Three spins coupled to two boson modes

X and Z are Pauli matrices, a string is a product of them, and a₁ and a₂ annihilate bosons. Enclose the lowest eigenvalue E₀ of
  (a) H = −X₁ − 2X₂ − 2X₃ + a₁†a₁ + (a₁ + a₁†)(Z₁ + Z₂) + 4a₂†a₂ + (a₂ + a₂†)(Z₁ + 2Z₂ + 2Z₃)
  (b) H = −4X₁ − X₂ − 3X₃ + a₁†a₁ + (a₁ + a₁†)(Z₁ + Z₂) + 4a₂†a₂ + (a₂ + a₂†)(Z₁ + 2Z₂ + Z₃)
  (c) H = −4X₁ − X₂ − 4X₃ + 4a₁†a₁ + (a₁ + a₁†)(Z₁ + 2Z₂) + a₂†a₂ + (a₂ + a₂†)(Z₁ + 2Z₂ + 2Z₃)
  (d) H = −4X₁ − 4X₂ − X₃ + 2a₁†a₁ + (a₁ + a₁†)(Z₁ + Z₂) + 2a₂†a₂ + (a₂ + a₂†)(2Z₁ + 2Z₂ + Z₃)

Bounds are rounded outwards (lower ones down, upper ones up). Percentages come from the rounded numbers as printed.

(a) A mode of frequency ω that couples to a spin operator Q has ωa†a + (a + a†)Q = ω(a + Q/ω)†(a + Q/ω) − Q²/ω. The first term is nonnegative, and is dropped. Here Q²/ω is
  (Z₁ + Z₂)²/1 = 2 + 2Z₁Z₂, for a₁
  (Z₁ + 2Z₂ + 2Z₃)²/4 = 9/4 + Z₁Z₂ + Z₁Z₃ + 2Z₂Z₃, for a₂
so H ≥ −17/4 + K, with K = −X₁ − 2X₂ − 2X₃ − 3Z₁Z₂ − Z₁Z₃ − 2Z₂Z₃. On any set of mutually anticommuting strings P, Σ⟨P⟩² ≤ 1, because the operator Σ⟨P⟩P has the mean Σ⟨P⟩² and squares to that same number. These inequalities can be added with weights. The weighted sets
  4 × {X₁, Z₁Z₂}
  6 × {X₂, Z₁Z₂}
  3 × {X₃, Z₁Z₃}
  2 × {X₂, Z₂Z₃}
  5 × {X₃, Z₂Z₃}
add up to 4⟨X₁⟩² + 8⟨X₂⟩² + 8⟨X₃⟩² + 10⟨Z₁Z₂⟩² + 3⟨Z₁Z₃⟩² + 7⟨Z₂Z₃⟩² ≤ 20. By Cauchy–Schwarz, with each squared coupling divided by its coefficient in that sum,
  ⟨K⟩² ≤ 20·(1/4 + 4/8 + 4/8 + 9/10 + 1/3 + 4/7) = 1283/21,
so E₀ ≥ −12.0664.

For an upper bound, give the spins (⟨Z⟩, ⟨X⟩) = (−0.96, 0.28), (−0.96, 0.28), (−0.96, 0.28), so that ⟨Q⟩ is −1.92 for a₁ and −4.8 for a₂. A coherent state with a = −⟨Q⟩/ω adds −⟨Q⟩²/ω, and ⟨H⟩ = −0.28 − 2·0.28 − 2·0.28 − 3.6864 − 0.25·23.04 = −10.8464.

Hence −12.0664 ≤ E₀ ≤ −10.8464, a gap of 11% of the trial energy's depth below the mean over all spin states with no bosons (at 0).

(b) Here Q²/ω is
  (Z₁ + Z₂)²/1 = 2 + 2Z₁Z₂, for a₁
  (Z₁ + 2Z₂ + Z₃)²/4 = 3/2 + Z₁Z₂ + (1/2)Z₁Z₃ + Z₂Z₃, for a₂
so H ≥ −7/2 + K, with K = −4X₁ − X₂ − 3X₃ − 3Z₁Z₂ − (1/2)Z₁Z₃ − Z₂Z₃. The weighted sets
  4 × {X₁, Z₁Z₂}
  1 × {X₂, Z₁Z₂}
  1 × {X₃, Z₁Z₃}
  2 × {X₃, Z₂Z₃}
add up to 4⟨X₁⟩² + ⟨X₂⟩² + 3⟨X₃⟩² + 5⟨Z₁Z₂⟩² + ⟨Z₁Z₃⟩² + 2⟨Z₂Z₃⟩² ≤ 8. By Cauchy–Schwarz,
  ⟨K⟩² ≤ 8·(16/4 + 1 + 9/3 + 9/5 + (1/4)/1 + 1/2) = 422/5,
so E₀ ≥ −12.6870.

For an upper bound, give the spins (⟨Z⟩, ⟨X⟩) = (−0.8, 0.6), (−0.96, 0.28), (−0.6, 0.8), so that ⟨Q⟩ is −1.76 for a₁ and −3.32 for a₂. Then ⟨H⟩ = −4·0.6 − 0.28 − 3·0.8 − 3.0976 − 0.25·11.0224 = −10.9332.

Hence −12.6870 ≤ E₀ ≤ −10.9332, a gap of 16% of the trial energy's depth below the mean over all spin states with no bosons (at 0).

(c) Here Q²/ω is
  (Z₁ + 2Z₂)²/4 = 5/4 + Z₁Z₂, for a₁
  (Z₁ + 2Z₂ + 2Z₃)²/1 = 9 + 4Z₁Z₂ + 4Z₁Z₃ + 8Z₂Z₃, for a₂
so H ≥ −41/4 + K, with K = −4X₁ − X₂ − 4X₃ − 5Z₁Z₂ − 4Z₁Z₃ − 8Z₂Z₃. The weighted sets
  5 × {X₁, Z₁Z₂}
  3 × {X₁, Z₁Z₃}
  1 × {X₃, Z₁Z₃}
  2 × {X₂, Z₂Z₃}
  6 × {X₃, Z₂Z₃}
add up to 8⟨X₁⟩² + 2⟨X₂⟩² + 7⟨X₃⟩² + 5⟨Z₁Z₂⟩² + 4⟨Z₁Z₃⟩² + 8⟨Z₂Z₃⟩² ≤ 17. By Cauchy–Schwarz,
  ⟨K⟩² ≤ 17·(16/8 + 1/2 + 16/7 + 25/5 + 16/4 + 64/8) = 5185/14,
so E₀ ≥ −29.4947.

For an upper bound, give the spins (⟨Z⟩, ⟨X⟩) = (−0.96, 0.28), (−1, 0), (−0.96, 0.28), so that ⟨Q⟩ is −2.96 for a₁ and −4.88 for a₂. Then ⟨H⟩ = −4·0.28 − 4·0.28 − 0.25·8.7616 − 23.8144 = −28.2448.

Hence −29.4947 ≤ E₀ ≤ −28.2448, a gap of 4.4% of the trial energy's depth below the mean over all spin states with no bosons (at 0).

(d) Here Q²/ω is
  (Z₁ + Z₂)²/2 = 1 + Z₁Z₂, for a₁
  (2Z₁ + 2Z₂ + Z₃)²/2 = 9/2 + 4Z₁Z₂ + 2Z₁Z₃ + 2Z₂Z₃, for a₂
so H ≥ −11/2 + K, with K = −4X₁ − 4X₂ − X₃ − 5Z₁Z₂ − 2Z₁Z₃ − 2Z₂Z₃. The weighted sets
  3 × {X₁, Z₁Z₂}
  2 × {X₂, Z₁Z₂}
  1 × {X₁, Z₁Z₃}
  1 × {X₃, Z₁Z₃}
  2 × {X₂, Z₂Z₃}
add up to 4⟨X₁⟩² + 4⟨X₂⟩² + ⟨X₃⟩² + 5⟨Z₁Z₂⟩² + 2⟨Z₁Z₃⟩² + 2⟨Z₂Z₃⟩² ≤ 9. By Cauchy–Schwarz,
  ⟨K⟩² ≤ 9·(16/4 + 16/4 + 1 + 25/5 + 4/2 + 4/2) = 162,
so E₀ ≥ −11/2 − 9√2 ≥ −18.2280.

For an upper bound, give the spins (⟨Z⟩, ⟨X⟩) = (0.96, 0.28), (0.96, 0.28), (0.96, 0.28), so that ⟨Q⟩ is 1.92 for a₁ and 4.8 for a₂. Then ⟨H⟩ = −4·0.28 − 4·0.28 − 0.28 − 0.5·3.6864 − 0.5·23.04 = −15.8832.

Hence −18.2280 ≤ E₀ ≤ −15.8832, a gap of 15% of the trial energy's depth below the mean over all spin states with no bosons (at 0).